What does it cost to align the spins of Rn³¹⁺?

The radon ion Rn³¹⁺ has 55 electrons and a fixed nucleus, with H = Σᵢ(−½∇ᵢ² − 86/rᵢ) + W (continuum, nonrelativistic, atomic units), where W sums 1/rᵢⱼ over 1485 pairs. Bound the lowest energy E(S) at total spin S = 1/2, 9/2, 17/2, 25/2, 33/2, 41/2, 45/2, 53/2 and 55/2, and compare it with the ground state's, E₀.

Bounds, including those on the percentage cost of full polarization, are rounded outwards (lower ones down, upper ones up). Gaps and percentages come from the printed numbers.

The Hartree–Fock determinant [Kr] 4d¹⁰ 4f⁹ ⁶H° gives E₀ ≤ −21399. A multiplet of spin S or more has a component with 55/2 + S electrons up and 55/2 − S down, which fill levels separately. Without W, shell n holds n² of each at −3698/n²:

S | up, by shell | down, by shell | Σ 1/(2n²) | E(S) ≥
1/2 | 1 + 4 + 9 + 14 | 1 + 4 + 9 + 13 | 123/32 | −28429
9/2 | 1 + 4 + 9 + 16 + 2 | 1 + 4 + 9 + 9 | 3057/800 | −28262
17/2 | 1 + 4 + 9 + 16 + 6 | 1 + 4 + 9 + 5 | 3021/800 | −27930
25/2 | 1 + 4 + 9 + 16 + 10 | 1 + 4 + 9 + 1 | 597/160 | −27597
33/2 | 1 + 4 + 9 + 16 + 14 | 1 + 4 + 6 | 271/75 | −26725
41/2 | 1 + 4 + 9 + 16 + 18 | 1 + 4 + 2 | 781/225 | −25673
45/2 | 1 + 4 + 9 + 16 + 20 | 1 + 4 | 17/5 | −25147
53/2 | 1 + 4 + 9 + 16 + 24 | 1 | 149/50 | −22041
55/2 | 1 + 4 + 9 + 16 + 25 | 0 | 5/2 | −18490

This already excludes S = 55/2 for the ground state. Smearing the 55 electrons to Gaussians of width s lowers their repulsion, and their difference from a screening charge (charges q shaped like exp(−r²/a²)) has a positive Coulomb energy. Dropping that square gives Onsager's inequality W ≥ Σᵢu(rᵢ) − D, with u(r) = maxₛ[Σq erf(r/√(a² + s²))/r − 1/(√(2π)s)] and D = ΣΣqq′/√(π(a² + a′²)). That leaves independent electrons, whose lowest levels we add up. In −½∇² − 86/r + u with no condition on the spin, (q, a) = (1.7, 0.017), (5.6, 0.048), (16, 0.12), (31.6, 0.32) gives D ≤ 6146.47 and, per electron, the lower bounds 1s² −3274.86, 2s² −596.06, 2p⁶ −578.43, 3s² −176.13, 3p⁶ −167.32, 3d¹⁰ −150.45, 4s² −68.55, 4p⁶ −64.48, 4d¹⁰ −56.85, 4f⁹ −46.53, so E₀ ≥ −15584.35 − 6146.47 ≥ −21731.

Refitting the screening for each S, and taking a determinant of that spin, brackets each excitation energy:

S | determinant | E(S) ≤ | E(S) ≥ | E(S) − E₀
1/2 | [Kr] 4d¹⁰ 4f⁹ | −21398 | −21731 | 0 to 333
9/2 | [Kr] 4d¹⁰ 4f⁷ 5s 5p | −21378 | −21707 | 0 to 353
17/2 | [Kr] 4d⁶ 4f⁷ 5s 5p³ 5d² | −21281 | −21602 | 0 to 450
25/2 | [Ar] 3d¹⁰ 4s² 4p³ 4d⁵ 4f⁷ 5s 5p³ 5d⁵ 5f | −21147 | −21456 | 0 to 584
33/2 | [Ar] 3d⁷ 4s 4p³ 4d⁵ 4f⁷ 5s 5p³ 5d⁵ 5f⁵ | −20713 | −21001 | 398 to 1018
41/2 | [Ne] 3s² 3p⁴ 3d⁵ 4s 4p³ 4d⁵ 4f⁷ 5s 5p³ 5d⁵ 5f⁷ 5g² | −20119 | −20381 | 1018 to 1612
45/2 | [Ne] 3s 3p³ 3d⁵ 4s 4p³ 4d⁵ 4f⁷ 5s 5p³ 5d⁵ 5f⁷ 5g⁴ | −19784 | −20031 | 1368 to 1947
53/2 | 1s² 2s 2p³ 3s 3p³ 3d⁵ 4s 4p³ 4d⁵ 4f⁷ 5s 5p³ 5d⁵ 5f⁷ 5g⁸ | −17355 | −17545 | 3854 to 4376
55/2 | 1s 2s 2p³ 3s 3p³ 3d⁵ 4s 4p³ 4d⁵ 4f⁷ 5s 5p³ 5d⁵ 5f⁷ 5g⁹ | −14012 | −14170 | 7229 to 7719

Here are the certificates for four of these rows. For S = 25/2, (q, a) = (2.3, 0.019), (8.9, 0.063), (22.5, 0.17), (21, 0.48) and D ≤ 5702.04 (the unrounded sum of self-energies near 111, 502, 1188, 367 and cross terms near 351, 341, 113, 1246, 436, 1047). For S = 33/2, (q, a) = (2.3, 0.019), (8.1, 0.06), (21.2, 0.17), (23.3, 0.51) and D ≤ 5327.18 (the unrounded sum of self-energies near 111, 436, 1055, 425 and cross terms near 334, 322, 118, 1075, 415, 1037). For S = 45/2, (q, a) = (2.2, 0.019), (8.5, 0.061), (15.4, 0.18), (28.6, 0.49) and D ≤ 4736.73 (the unrounded sum of self-energies near 102, 473, 526, 666 and cross terms near 330, 211, 145, 777, 556, 952). For S = 55/2, (q, a) = (1.8, 0.028), (5.6, 0.077), (15.1, 0.19), (32.4, 0.48) and D ≤ 3951.20 (the unrounded sum of self-energies near 46.2, 162, 479, 872 and cross terms near 139, 160, 137, 465, 421, 1069). Lower bounds on the filled levels:

subshell | S = 25/2 | S = 33/2 | S = 45/2 | S = 55/2
1s | 1↑ 1↓ −3285.46 | 1↑ 1↓ −3299.26 | 1↑ 1↓ −3327.88 | 1↑ −3421.45
2s | 1↑ 1↓ −606.56 | 1↑ 1↓ −619.73 | 1↑ 1↓ −643.08 | 1↑ −689.29
2p | 3↑ 3↓ −589.04 | 3↑ 3↓ −602.55 | 3↑ 3↓ −626.90 | 3↑ −680.37
3s | 1↑ 1↓ −185.58 | 1↑ 1↓ −193.94 | 1↑ −208.40 | 1↑ −226.07
3p | 3↑ 3↓ −176.89 | 3↑ 3↓ −185.64 | 3↑ −200.91 | 3↑ −220.69
3d | 5↑ 5↓ −160.28 | 5↑ 2↓ −170.15 | 5↑ −187.33 | 5↑ −210.05
4s | 1↑ 1↓ −75.18 | 1↑ −78.98 | 1↑ −84.78 | 1↑ −90.71
4p | 3↑ −71.16 | 3↑ −75.06 | 3↑ −81.10 | 3↑ −87.63
4d | 5↑ −63.67 | 5↑ −67.85 | 5↑ −74.46 | 5↑ −81.58
4f | 7↑ −53.80 | 7↑ −58.37 | 7↑ −66.00 | 7↑ −72.91
5s | 1↑ −38.28 | 1↑ −39.61 | 1↑ −41.69 | 1↑ −43.51
5p | 3↑ −36.40 | 3↑ −37.73 | 3↑ −39.86 | 3↑ −41.84
5d | 5↑ −32.97 | 5↑ −34.34 | 5↑ −36.55 | 5↑ −38.61
5f | 1↑ −28.68 | 5↑ −30.06 | 7↑ −32.33 | 7↑ −34.06
5g | empty | empty | 4↑ −27.51 | 9↑ −28.42

So E(25/2) ≥ −15753.38 − 5702.04 ≥ −21456, E(33/2) ≥ −15672.85 − 5327.18 ≥ −21001, E(45/2) ≥ −15293.85 − 4736.73 ≥ −20031 and E(55/2) ≥ −10218.39 − 3951.20 ≥ −14170. As −21001 > −21399, every ground state of Rn³¹⁺ has S ≤ 31/2. S = 25/2 is not excluded: its determinant is 252 above the best one, but its gap is 309. Between neighbouring rows the bounds prove E(25/2) < E(33/2), E(33/2) < E(41/2), E(41/2) < E(45/2), E(45/2) < E(53/2) and E(53/2) < E(55/2).

Each gap, split by evaluating the steps in the determinant, against its exchange energy X (uncertified):

S | gap | smearing loss | dropped square | the rest | X | gap/X
1/2 | 333 | 146 | 184 | 3 | 349 | 0.95
9/2 | 329 | 143 | 183 | 3 | 347 | 0.95
17/2 | 321 | 138 | 180 | 3 | 343 | 0.94
25/2 | 309 | 133 | 173 | 3 | 341 | 0.91
33/2 | 288 | 123 | 162 | 3 | 332 | 0.87
41/2 | 262 | 111 | 149 | 2 | 323 | 0.81
45/2 | 247 | 104 | 141 | 2 | 323 | 0.76
53/2 | 190 | 77 | 111 | 2 | 299 | 0.64
55/2 | 158 | 58 | 98 | 2 | 279 | 0.57

From S = 1/2 to 55/2 the antiparallel pairs, which no Fermi hole keeps apart, go from 756 to 0, and the smearing loss from 42% to 21% of X. Full polarization costs between 33.7% and 35.6% of the total binding energy.